Relaxation rate of a facilitated spin chain with a softened constraint

In equilibrium the sites of an infinite chain independently hold 0 or 1, with probabilities 1/5 and 4/5. Site i is redrawn at rate 1 if at least one of the sets {i − 1, i + 3} and {i + 1, i + 2, i + 3} holds only 1's, and at rate 1/20 otherwise. Bound the generator's gap Δ.

All bounds are rounded outwards (lower ones down, upper ones up). The percentage width comes from the printed bounds, as does the percentage after “at least”, which is rounded down.

Minus the generator is H = Σhᵢ, where hᵢ = g(1 − average over site i), and the rate g depends on the context, which is written with a dot for that site. Comparison with independent sites gives Δ ≥ 1/20.

On 2 free sites (in parentheses) between fixed ones, the nonzero blocks of H are
0(00,01,10,11)000 (and 4 more with this spectrum): [[8,−4,−4,0], [−1,5,0,−4], [−1,0,5,−4], [0,−1,−1,2]]/100, eigenvalues 0, 1/20 (×2), 1/10
0(00,01,10,11)001 (and 5 more with this spectrum): [[8,−4,−4,0], [−1,5,0,−4], [−1,0,81,−80], [0,−1,−20,21]]/100, characteristic polynomial x(20x − 1)(2000x² − 2200x + 181), eigenvalues 0, 1/20, 0.0896, 1.01
0(00,01,10,11)111 (and 1 more with this spectrum): [[84,−80,−4,0], [−20,100,0,−80], [−1,0,81,−80], [0,−20,−20,40]]/100, characteristic polynomial x(x − 1)(100x² − 205x + 86), eigenvalues 0, (41 − √305)/40, 1, (41 + √305)/40
1(00,01,10,11)010 (and 1 more with this spectrum): [[84,−4,−80,0], [−1,81,0,−80], [−20,0,24,−4], [0,−20,−1,21]]/100, eigenvalues 0, 1/20, 1, 21/20
1(00,01,10,11)111: [[8,−4,−4,0], [−1,5,0,−4], [−1,0,5,−4], [0,−1,−1,2]]/5, eigenvalues 0, 1 (×2), 2

On 3 free sites, the slowest blocks of H are
0(000,001,010,011,100,101,110,111)000 (and 1 more with this spectrum): [[12,−4,−4,0,−4,0,0,0], [−1,9,0,−4,0,−4,0,0], [−1,0,9,−4,0,0,−4,0], [0,−1,−1,6,0,0,0,−4], [−1,0,0,0,9,−4,−4,0], [0,−1,0,0,−1,6,0,−4], [0,0,−1,0,−1,0,6,−4], [0,0,0,−1,0,−1,−1,3]]/100, eigenvalues 0, 1/20 (×3), 1/10 (×3), 3/20
0(000,001,010,011,100,101,110,111)001 (and 3 more with this spectrum): [[12,−4,−4,0,−4,0,0,0], [−1,9,0,−4,0,−4,0,0], [−1,0,85,−80,0,0,−4,0], [0,−1,−20,25,0,0,0,−4], [−1,0,0,0,9,−4,−4,0], [0,−1,0,0,−1,6,0,−4], [0,0,−1,0,−1,0,82,−80], [0,0,0,−1,0,−1,−20,22]]/100, characteristic polynomial x(20x − 1)²(10x − 1)(2000x² − 2200x + 181)(250x² − 300x + 37), eigenvalues 0, 1/20 (×2), 0.0896, 1/10, (30 − √530)/50, …

Upper bounds. A test function Σₓe^(ikx)uₓ gives Δ ≤ f/S, its Dirichlet form over its variance, per site. Below, [w] is 1 where the string w occurs and 0 elsewhere. For u = [0000] at k = 0, f sums probability × rate × |change|² over one direction of each move that contributes: 000(1→0)000 4/78125 × 1/100 × 16; 000(1→0)001 16/78125 × 1/100 × 9; 000(1→0)01 16/15625 × 1/100 × 4; 000(1→0)10 16/15625 × 1/100 × 1; 000(1→0)110 64/78125 × 1/100 × 1; 000(1→0)111 256/78125 × 1/5 × 1; 100(1→0)000 16/78125 × 1/100 × 9; 100(1→0)001 64/78125 × 1/100 × 4; 100(1→0)01 64/15625 × 1/100 × 1; 10(1→0)000 16/15625 × 1/100 × 4; 10(1→0)001 64/15625 × 1/100 × 1; 1(1→0)000 16/3125 × 1/100 × 1. S is the Fourier sum of the covariances at all distances, and both come from unrounded values. The best few distinct bounds from each length of string, with k the best multiple of π/2 or π/3 for each u:
u | mean | covariance at distance 0, 1, … | k | S | f | Δ ≤
[0] | 1/5 | 4/25 | 0 | 4/25 | 0.12084 | 0.756
[00] | 1/25 | 24/625, 4/625 | 0 | 32/625 | 0.03886 | 0.759
[01] | 4/25 | 84/625, −16/625 | π | 116/625 | 0.1506 | 0.812
[000] | 1/125 | 124/15625, 24/15625, 4/15625 | 0 | 36/3125 | 0.008246 | 0.716
[101] | 16/125 | 0.112, −256/15625, 64/15625 | π | 0.1526 | 0.1139 | 0.747
[0000] | 1/625 | 0.00160, 0.000317, 24/390625, 4/390625 | 0 | 928/390625 | 1888/1953125 | 59/145
[00000] | 1/3125 | 0.000320, 0.0000639, 0.0000127, 2.46×10⁻⁶, … | 0 | 0.0004788 | 0.0002125 | 0.444
[000000] | 1/15625 | 0.0000640, 0.0000128, 2.56×10⁻⁶, 5.08×10⁻⁷, … | 0 | 0.00009594 | 0.00004634 | 0.484
Optimizing u on 2, 3, 7, 9 sites (2, 4, 64, 256 parameters, 0.7 s) gives Δ ≤ 0.691, 0.603, 0.312, 0.304 at k = 0.

Lower bounds. Let εₘ be the least nonzero level of m consecutive terms with the worst fixed boundary. Terms more than 3 apart commute, so their products are ≥ 0, and ‖h‖ ≤ 1. Squaring the block and adding its translates, as Knabe did, then gives Δ ≥ (mεₘ − 3²)/(m − 3), which no length below makes positive. More flexibly, a semidefinite program makes Σᵢⱼhᵢhⱼ/(m − |i − j|) − γΣhᵢ/m + Y⊗1 − 1⊗Y ≥ 0 on the block, where Y acts on the excited states of m − 1 terms, within each class of strings that they connect. Over all translates Y cancels and only distant products are missing, so H² ≥ γH and Δ ≥ γ.
m | largest matrix | εₘ ≥ | that boundary | unknowns in Y | γ | seconds
4 | 16 | 1/20 | 0…000 | 448 | 0.113 | 0.2
5 | 32 | 1/20 | 0…000 | 1920 | 0.115 | 2
6 | 64 | 1/20 | 0…000 | 7936 | 0.117 | 91
7 | 128 | 0.049999 | 0…000 | – | not run | 0.1
8 | 256 | 0.049999 | 0…000 | – | not run | 0.6

What mattered at m = 5. Each version of that inequality is limited by a worst block state (uncertified), whose products at distance 0, 1, … add up to about the best γ, in units of its energy. With Y = 0 it has 59, 10, 10, 19, 2% of its energy on successive terms, whereas Y forces equal shares.
version | % of its energy in the leading contexts | products by distance | γ
Y = 0 | 0·111: 54, 1·111: 27, 1·011: 4, 0·110: 4, the rest: 11 | 0.879, −0.145, −0.238, −0.640, 0.011 | none
no products beyond distance 3 | 1·110: 46, 1·010: 13, 1·100: 12, 0·110: 12, the rest: 17 | 0.091, −0.004, −0.003, 0.031 | 0.115
full | 1·110: 47, 1·010: 13, 1·100: 12, 0·110: 12, the rest: 16 | 0.086, −0.003, −0.003, 0.035, 0.0003 | 0.115

So 0.117 ≤ Δ ≤ 0.304, a width of 62% of the upper bound. The level ε₈ ≤ 0.050001, with ≈0, ≈0, ≈0, ≈0, ≈0, 33, 33, 33% (100% in all before rounding) of its energy on successive terms (averaged over its degenerate states), lies at least 57% below Δ: the ends put it inside the bulk gap.